Power iteration with two-sided bounds for the Bose–Hubbard model on an open chain of three sites

The bonds ⟨ij⟩ are 1–2, 2–3. N bosons have H = −Σ t(bᵢ†bⱼ + bⱼ†bᵢ) + Σ U nᵢ(nᵢ − 1)/2. Enclose the lowest eigenvalue E₀ for
  (a) N = 4; t = 1; U = 1
  (b) N = 4; t = 3; U = 2
  (c) N = 4; t = 2; U = 1

Bounds are rounded outwards (lower ones down, upper ones up). Percentages come from the rounded numbers as printed.

(a) Use the symmetric wavefunction ψ of the N positions, labelled by the sites' occupations. A hop from a site with n bosons then carries a factor n. No off-diagonal element is positive, so by Perron–Frobenius some ground state is nonnegative and has every symmetry. Up to the site permutation (1 3), the amplitudes (with their weights) are ψ₁ on 400 (2), ψ₂ on 310 (8), ψ₃ on 301 (8), ψ₄ on 220 (12), ψ₅ on 211 (24), ψ₆ on 202 (6), ψ₇ on 130 (8), ψ₈ on 121 (12), ψ₉ on 040 (1). The weight w counts the configurations that share an amplitude, times N!/Π nᵢ!. H is symmetric for the squared norm Σ wψ², and ⟨H⟩ = Σ wψ(Hψ)/Σ wψ². On the amplitudes, H acts as
  (Hψ)₁ = 6ψ₁ − 4ψ₂
  (Hψ)₂ = −ψ₁ + 3ψ₂ − ψ₃ − 3ψ₄
  (Hψ)₃ = −ψ₂ + 3ψ₃ − 3ψ₅
  (Hψ)₄ = −2ψ₂ + 2ψ₄ − 2ψ₅ − 2ψ₇
  (Hψ)₅ = −ψ₃ − ψ₄ + ψ₅ − ψ₆ − 2ψ₈
  (Hψ)₆ = −4ψ₅ + 2ψ₆
  (Hψ)₇ = −3ψ₄ + 3ψ₇ − 3ψ₈ − ψ₉
  (Hψ)₈ = −4ψ₅ − 2ψ₇ + ψ₈
  (Hψ)₉ = −8ψ₇ + 6ψ₉

For any positive ψ, E₀ lies between the least and the greatest ratio Hψ/ψ (Collatz–Wielandt), taken entry by entry. A well-chosen constant minus H amplifies the ground state. Apply 5 − H repeatedly, removing common factors. Each row gives valid bounds, rounded outwards, with the first entry that sets each, and the best are kept:
ψ | Hψ | least ratio | greatest ratio
(1, 1, 1, 1, 1, 1, 1, 1, 1) | (2, −2, −1, −4, −4, −2, −4, −5, −2) | −5.0000 (ψ₈) | 2.0000 (ψ₁)
(3, 7, 6, 9, 9, 7, 9, 10, 7) | (−10, −15, −16, −32, −33, −22, −37, −44, −30) | −4.4000 (ψ₈) | −2.1428 (ψ₂)
(25, 50, 46, 77, 78, 57, 82, 94, 65) | (−50, −152, −146, −266, −290, −198, −332, −382, −266) | −4.0924 (ψ₉) | −2.0000 (ψ₁)
(175, 402, 376, 651, 680, 483, 742, 852, 591) | (−558, −1298, −1314, −2346, −2534, −1754, −2874, −3352, −2390) | −4.0440 (ψ₉) | −3.1885 (ψ₁)
The last ψ has ⟨H⟩ = −125830506/33532677 ≤ −3.7524.

Hence −4.0440 ≤ E₀ ≤ −3.7524, a gap of 6.1% of the trial energy's depth below the best unsymmetrized configuration (at 1). Numerically (uncertified) E₀ ≈ −3.7598, so the lower bound has 97% of the slack.

(b) Now
  (Hψ)₁ = 12ψ₁ − 12ψ₂
  (Hψ)₂ = −3ψ₁ + 6ψ₂ − 3ψ₃ − 9ψ₄
  (Hψ)₃ = −3ψ₂ + 6ψ₃ − 9ψ₅
  (Hψ)₄ = −6ψ₂ + 4ψ₄ − 6ψ₅ − 6ψ₇
  (Hψ)₅ = −3ψ₃ − 3ψ₄ + 2ψ₅ − 3ψ₆ − 6ψ₈
  (Hψ)₆ = −12ψ₅ + 4ψ₆
  (Hψ)₇ = −9ψ₄ + 6ψ₇ − 9ψ₈ − 3ψ₉
  (Hψ)₈ = −12ψ₅ − 6ψ₇ + 2ψ₈
  (Hψ)₉ = −24ψ₇ + 12ψ₉

Apply 8 − H repeatedly:
ψ | Hψ | least ratio | greatest ratio
(1, 1, 1, 1, 1, 1, 1, 1, 1) | (0, −9, −6, −14, −13, −8, −15, −16, −12) | −16.0000 (ψ₈) | 0.0000 (ψ₁)
(8, 17, 14, 22, 21, 16, 23, 24, 20) | (−108, −162, −156, −278, −258, −188, −336, −342, −312) | −15.6000 (ψ₉) | −9.5294 (ψ₂)
(86, 149, 134, 227, 213, 158, 260, 267, 236) | (−756, −1809, −1560, −2824, −2733, −1924, −3594, −3582, −3408) | −14.4407 (ψ₉) | −8.7906 (ψ₁)
The last ψ has ⟨H⟩ = −47202840/3645000 ≤ −12.9500.

Hence −14.4407 ≤ E₀ ≤ −12.9500, a gap of 10% of the trial energy's depth below the best unsymmetrized configuration (at 2). Numerically E₀ ≈ −12.9867, so the lower bound has 98% of the slack.

(c) Now
  (Hψ)₁ = 6ψ₁ − 8ψ₂
  (Hψ)₂ = −2ψ₁ + 3ψ₂ − 2ψ₃ − 6ψ₄
  (Hψ)₃ = −2ψ₂ + 3ψ₃ − 6ψ₅
  (Hψ)₄ = −4ψ₂ + 2ψ₄ − 4ψ₅ − 4ψ₇
  (Hψ)₅ = −2ψ₃ − 2ψ₄ + ψ₅ − 2ψ₆ − 4ψ₈
  (Hψ)₆ = −8ψ₅ + 2ψ₆
  (Hψ)₇ = −6ψ₄ + 3ψ₇ − 6ψ₈ − 2ψ₉
  (Hψ)₈ = −8ψ₅ − 4ψ₇ + ψ₈
  (Hψ)₉ = −16ψ₇ + 6ψ₉

Apply 4 − H repeatedly:
ψ | Hψ | least ratio | greatest ratio
(1, 1, 1, 1, 1, 1, 1, 1, 1) | (−2, −7, −5, −10, −9, −6, −11, −11, −10) | −11.0000 (ψ₇) | −2.0000 (ψ₁)
(6, 11, 9, 14, 13, 10, 15, 15, 14) | (−52, −81, −73, −128, −113, −84, −157, −149, −156) | −11.1429 (ψ₉) | −7.3636 (ψ₂)
(76, 125, 109, 184, 165, 124, 217, 209, 212) | (−544, −1099, −913, −1660, −1505, −1072, −2131, −1979, −2200) | −10.3774 (ψ₉) | −7.1578 (ψ₁)
The last ψ has ⟨H⟩ = −21529620/2329356 ≤ −9.2427.

Hence −10.3774 ≤ E₀ ≤ −9.2427, a gap of 11% of the trial energy's depth below the best unsymmetrized configuration (at 1). Numerically E₀ ≈ −9.2671, so the lower bound has 98% of the slack.